Heat-bath dynamics of the paths of a 4-state Markov chain

A doubly infinite sequence of the letters a, b, c, d is a stationary Markov chain, whose transition matrix is [[3,1,1,1], [2,0,2,2], [1,2,2,1], [1,2,2,1]]/6. At rate 1 each site is redrawn given all the others. Bound the generator's gap Δ in equilibrium.

All bounds are rounded outwards (lower ones down, upper ones up). The percentage width comes from the printed bounds, as does the percentage after “at least”, which is rounded down.

Minus the generator is H = Σhᵢ, with projectors hᵢ = 1 − (conditional average over site i). In each context, with a dot for that site, the odds of a:b:c:d are
9:2:1:1 in a·a
3:0:2:2 in a·b
3:2:2:2 in a·c
3:2:1:1 in a·d
3:0:1:1 in b·a
1:0:2:2 in b·b b·c
1:0:1:1 in b·d
3:4:2:1 in c·a d·a
1:0:4:2 in c·b d·b
1:4:4:2 in c·c d·c
1:4:2:1 in c·d d·d
The moves connect all fillings of 2 or more sites, so only constants are invariant.

Path coupling gives Δ ≥ κ if a one-site difference between two copies always heals faster, by κ, than it spreads. The same update rule extends to forbidden configurations, so the copies may pass through those. The difference heals at rate 1, and spreads at the total variation by which it shifts a neighbour's law. When the site beyond is a, b, c, d, that is:
difference | left | right | worst total
a/b | 38/91, 2/5, 39/70, 39/70 | 16/65, 8/35, 16/45, 8/21 | 197/210
a/c | 14/39, 2/5, 27/110, 27/110 | 51/130, 2/7, 28/99, 9/28 | 103/130
a/d | 24/91, 4/15, 7/40, 7/40 | 51/130, 2/7, 28/99, 9/28 | 257/390
b/c | 2/9, 0, 4/11, 4/11 | 2/5, 6/35, 4/11, 1/2 | 19/22
b/d | 2/7, 2/15, 1/2, 1/2 | 2/5, 6/35, 4/11, 1/2 | 1
c/d | 10/63, 2/15, 15/88, 15/88 | 0, 0, 0, 0 | 15/88
So κ = 1 − 1 = 0, which fails.

H² is H plus anticommutators, and only nearby ones can be negative. They obey {hᵢ,hⱼ} ≥ −c(hᵢ + hⱼ), with c the largest canonical correlation below 1 between the two sites, given the rest. The leading cases, one for each nonzero value:
context | joint weights | c²
a··a | [[27,6,3,3], [6,0,2,2], [3,4,2,1], [3,4,2,1]] | 621075x² − 117950x + 4048 = 0, x = 0.145
a··c | [[9,6,6,6], [2,0,4,4], [1,4,4,2], [1,4,4,2]] | 945945x² − 155708x + 5968 = 0, x = 0.104
a··d | [[9,6,3,3], [2,0,2,2], [1,4,2,1], [1,4,2,1]] | 120393x² − 24122x + 1038 = 0, x = 0.138
b··a | [[9,2,1,1], [0,0,0,0], [3,4,2,1], [3,4,2,1]] | 2/13
b··b | [[3,0,2,2], [0,0,0,0], [1,0,4,2], [1,0,4,2]] | 4/35
b··c | [[3,2,2,2], [0,0,0,0], [1,4,4,2], [1,4,4,2]] | 0.102
b··d | [[3,2,1,1], [0,0,0,0], [1,4,2,1], [1,4,2,1]] | 13/105
c··a | [[9,2,1,1], [12,0,4,4], [6,8,4,2], [3,4,2,1]] | 400400x² − 95477x + 2832 = 0, x = 0.204
c··c | [[3,2,2,2], [4,0,8,8], [2,8,8,4], [1,4,4,2]] | 381150x² − 80297x + 2544 = 0, x = 0.172
c··d | [[3,2,1,1], [4,0,4,4], [2,8,4,2], [1,4,2,1]] | 517440x² − 140099x + 4800 = 0, x = 0.231
So c ≤ 0.481: H² ≥ (1 − 2c)H gives Δ ≥ 0.038.

The transfer matrix on a, b, c, d is [[3,1,1,1], [2,0,2,2], [1,2,2,1], [1,2,2,1]]/6. From x(x − 1)(12x² − 1) = 0 its top eigenvalue is 1, with left vector (30, 21, 28, 20) and right (1, 1, 1, 1). So P(aa) = 5/33, P(ab) = 5/99, P(ac) = 5/99, P(ad) = 5/99, P(ba) = 7/99, P(bc) = 7/99, P(bd) = 7/99, P(ca) = 14/297, P(cb) = 28/297, P(cc) = 28/297, P(cd) = 14/297, P(da) = 10/297, P(db) = 20/297, P(dc) = 20/297, P(dd) = 10/297.

Upper bounds. A test function Σₓe^(ikx)uₓ gives Δ ≤ f/S, its Dirichlet form over its variance, per site. Below, [w] is 1 where the string w occurs and 0 elsewhere. For u = [b] at k = π, f sums probability × rate × |change|² over one direction of each move that contributes: a(b→a)a 5/297 × 9/13 × 1; a(b→a)c 5/297 × 1/3 × 1; a(b→a)d 5/297 × 3/7 × 1; a(c→b)a 5/594 × 2/13 × 1; a(c→b)c 5/297 × 2/9 × 1; a(c→b)d 5/594 × 2/7 × 1; a(d→b)a 5/594 × 2/13 × 1; a(d→b)c 5/297 × 2/9 × 1; a(d→b)d 5/594 × 2/7 × 1; c(b→a)a 28/891 × 3/10 × 1; c(b→a)c 28/891 × 1/11 × 1; c(b→a)d 28/891 × 1/8 × 1; c(c→b)a 14/891 × 2/5 × 1; c(c→b)c 28/891 × 4/11 × 1; c(c→b)d 14/891 × 1/2 × 1; c(d→b)a 7/891 × 2/5 × 1; c(d→b)c 14/891 × 4/11 × 1; c(d→b)d 7/891 × 1/2 × 1; d(b→a)a 20/891 × 3/10 × 1; d(b→a)c 20/891 × 1/11 × 1; d(b→a)d 20/891 × 1/8 × 1; d(c→b)a 10/891 × 2/5 × 1; d(c→b)c 20/891 × 4/11 × 1; d(c→b)d 10/891 × 1/2 × 1; d(d→b)a 5/891 × 2/5 × 1; d(d→b)c 10/891 × 4/11 × 1; d(d→b)d 5/891 × 1/2 × 1. S is the Fourier sum of the covariances at all distances, and both come from unrounded values. The best few distinct bounds from each length of string, with k the best multiple of π/2 or π/3 for each u:
u | mean | covariance at distance 0, 1, … | k | S | f | Δ ≤
[a] | 10/33 | 230/1089, 65/1089, 115/6534 | 0 | 0.380 | 0.174 | 0.458
[b] | 7/33 | 182/1089, −49/1089, 91/6534 | π | 322/1089 | 0.133 | 0.450
[a] − [c] | 2/99 | 5738/9801, 1448/9801, 403/9801 | 0 | 0.9975 | 0.4920 | 0.494
[b] − [d] | 1/99 | 4058/9801, −1024/9801, 95/3267 | π | 6914/9801 | 0.3425 | 0.486
[aa] | 5/33 | 140/1089, 115/2178, 65/4356 | 0 | 0.2763 | 0.1814 | 0.657
[cb] | 28/297 | 0.0854, −784/88209, 140/88209 | π | 0.1070 | 0.1038 | 0.971
Optimizing u on 2, 3, 4 sites (11, 42, 159 parameters, 0.1 s) gives Δ ≤ 0.428, 0.417, 0.417 at k = π.

Lower bounds. Let εₘ be the least nonzero level of m consecutive terms with the worst fixed boundary. Terms more than 1 apart commute, so their products are ≥ 0, and ‖h‖ ≤ 1. Squaring the block and adding its translates, as Knabe did, then gives Δ ≥ (mεₘ − 1)/(m − 1). Gosset and Mozgunov's weights j(m + 1 − j) on the terms give (25/21)(ε₄ − 1/5) at m = 4. A semidefinite program also finds a γ for which H² − γH splits into positive m-term pieces and positive distant products, so Δ ≥ γ.
m | largest matrix | εₘ ≥ | that boundary | Knabe | Gosset–Mozgunov | unknowns in the program | γ | seconds
2 | 15 | 0.5198 | c…d | 0.0396 | 0.0396 | 75 | 0.238 | 0.1
3 | 57 | 0.4872 | c…d | 0.2308 | 0.26 | 1377 | 0.403 | 2
4 | 216 | 0.4621 | c…d | 0.2828 | 0.312 | – | not run | 0.3

So 0.403 ≤ Δ ≤ 0.417, a width of 3.4% of the upper bound. The level ε₄ exceeds Δ by at least 10%.